5 + 6 + 2 unequal charges on the sphere S² with the Coulomb repulsion 1/r

13 classical particles lie on the unit sphere in ℝ³: 5 of kind A with charge q = 1, 6 of kind B with charge q = 2 and 2 of kind C with charge q = 3. A pair at chord distance r has the energy qq′ times 1/r. Enclose the lowest total energy E₀.

Bounds are rounded outwards (lower ones down, upper ones up). Unless stated otherwise, gaps come from the printed bounds.

With t = x·y = 1 − r²/2, two unit charges have f(t) = 1/(2 − 2t)^(1/2). The zonal polynomials of S² are P₁ = t, P₂ = (3t² − 1)/2, P₃ = (5t³ − 3t)/2, P₄ = (35t⁴ − 30t² + 3)/8, … By the addition theorem, Σ_ij z_i z_j P_k(t_ij) ≥ 0 for any weights z.

First take z = q. Then any h = Σ c_k P_k ≤ f with c₁, c₂, … ≥ 0 gives E₀ ≥ [529c₀ − 47h(1)]/2, as Σq = 23 and Σq² = 47. That is the Delsarte–Yudin problem for M = 529/47 ≈ 11.255 equal particles. If their low multipoles vanished, a particle's partners would have Σ t^j = M⟨t^j⟩ − 1, with the uniform average ⟨t^j⟩, that is −1, 2.7518, −1, 1.2511, −1, … The best h of degree m touches f at the nodes t of their Gauss or Radau rule, with weights w, and proves 23.5 Σ w f. The table uses the unrounded t and w.
m | t (w) | f(t) | lower bound
1 | −0.098 (10.26) | 0.6750 | 162.6
2 | −1 (2.47), 0.189 (7.78) | 0.5000, 0.7853 | 172.68
3 | −0.648 (4.72), 0.373 (5.53) | 0.5508, 0.8926 | 177.18
4 | −1 (0.87), −0.476 (4.55), 0.420 (4.84) | 0.5000, 0.5819, 0.9283 | 177.99

A single h touches f at the same t for all pairs, whatever their charges. Instead give pairs of the kinds a and b their own h_ab = c_ab + Σ G_k[a, b] P_k ≤ f. If the matrices G_k are positive semidefinite, each multipole term T_k = ½ Σ_ij q_i q_j G_k[a_i, a_j] P_k(t_ij) is nonnegative, and E is a constant plus Σ_pairs qq′(f − h_ab) + Σ T_k. A certificate of degree 3, checked in interval arithmetic, is
h_AA = 0.82521 + 0.5583 P₁ + 0.312 P₂ + 0.1562 P₃
h_AB = 0.82108 + 0.5215 P₁ + 0.2696 P₂ + 0.111 P₃
h_AC = 0.81356 + 0.4891 P₁ + 0.233 P₂ + 0.0819 P₃
h_BB = 0.81315 + 0.4872 P₁ + 0.2331 P₂ + 0.0791 P₃
h_BC = 0.80361 + 0.4569 P₁ + 0.2014 P₂ + 0.0582 P₃
h_CC = 0.79309 + 0.4286 P₁ + 0.1741 P₂ + 0.043 P₃
The G_k pass an exact positivity test, with determinants 4.3×10⁻⁹, 2.9×10⁻⁹, 2.0×10⁻⁹. The constant is qq′c_ab for each pair, less ½q² Σ_k G_k[a, a] for each particle:
E₀ ≥ 10 × 0.82521 + 60 × 0.82108 + 30 × 0.81356 + 60 × 0.81315 + 72 × 0.80361 + 9 × 0.79309 − 2.5 × 1.0265 − 12 × 0.7994 − 9 × 0.6457 = 177.74008.

Semidefinite programs give the best certificates. The middle columns are the dual optimum's nearest shell with at least 0.05 partners, as t (partners), and are uncertified.
degree | A around A | A around B | A around C | B around B | B around C | C around C | lower bound | seconds
1 | 0.001 (4) | −0.046 (5) | −0.094 (5) | −0.094 (5) | −0.145 (6) | −0.198 (1) | 162.7 | 0.1
2 | 0.331 (3.11) | 0.264 (4.19) | 0.194 (2.75) | 0.192 (3.44) | 0.115 (4.9) | 0.031 (1) | 172.95 | 0.1
3 | 0.562 (2.89) | 0.473 (2.01) | 0.374 (3.15) | 0.372 (3.26) | 0.263 (3.04) | 0.142 (0.71) | 177.748 | 0.2
4 | 0.656 (2.02) | 0.546 (1.92) | 0.418 (2.36) | 0.42 (2.34) | 0.278 (3.85) | 0.124 (0.15) | 178.828 | 0.3
6 | 0.683 (0.85) | 0.559 (2.03) | 0.468 (2.99) | 0.41 (2.41) | 0.295 (3.13) | −0.573 (0.97) | 179.047 | 0.4
10 | 0.676 (0.49) | 0.56 (1.96) | 0.463 (3.81) | 0.424 (2.58) | 0.308 (2.33) | −0.51 (0.98) | 179.082 | 0.8
18 | 0.675 (0.46) | 0.561 (2) | 0.463 (3.75) | 0.424 (2.53) | 0.308 (2.38) | −0.519 (0.99) | 179.082 | 1.8

The best of 800 numerical descents (point group Cs) has its nearest pairs in these ranges (up to four in a row).
pairs | t (partners) | energy of all such pairs
A around A | 0.68 (0.8), 0.1 (0.4), −0.05 (0.8), −0.29 (0.4) | 7.5611
A around B | 0.63 to 0.54 (1.67), 0.46 (0.33), −0.04 (0.33), −0.17 to −0.21 (0.67) | 47.0608
A around C | 0.52 to 0.49 (2), 0.41 (1), −0.65 (1), −0.99 (1) | 23.8982
B around B | 0.49 to 0.39 (2), 0.31 (0.33), −0.37 to −0.44 (1.33), −0.67 (0.33) | 44.1161
B around C | 0.34 to 0.31 (2), 0.24 (1), −0.33 (1), −0.48 (1) | 51.3989
C around C | −0.52 (1) | 5.1564
So 179.082 ≤ E₀ ≤ 179.192. Relative to the correlation energy (the 61.81 saved over random positions), the gap is 1.9% with a single h of degree 4, and with matrices 27% at degree 1, 10% at 2, 2.3% at 3, 0.59% at 4, 0.23% at 6, 0.18% at 10 and 0.18% at 18.

From unrounded values, the last gap comes from f − h on AB pairs (20%), f − h on BB pairs (11%), T₄ (11%), f − h on AC pairs (9%) and other terms, each no larger (49% in all). In the degree-18 certificate, the top eigenvectors of G₁, G₂, …, times the charges, weight a C 2.52, 2.03, 1.42, 0.71, −0.1, −1.08 times as much as an A, against the charge ratio 3.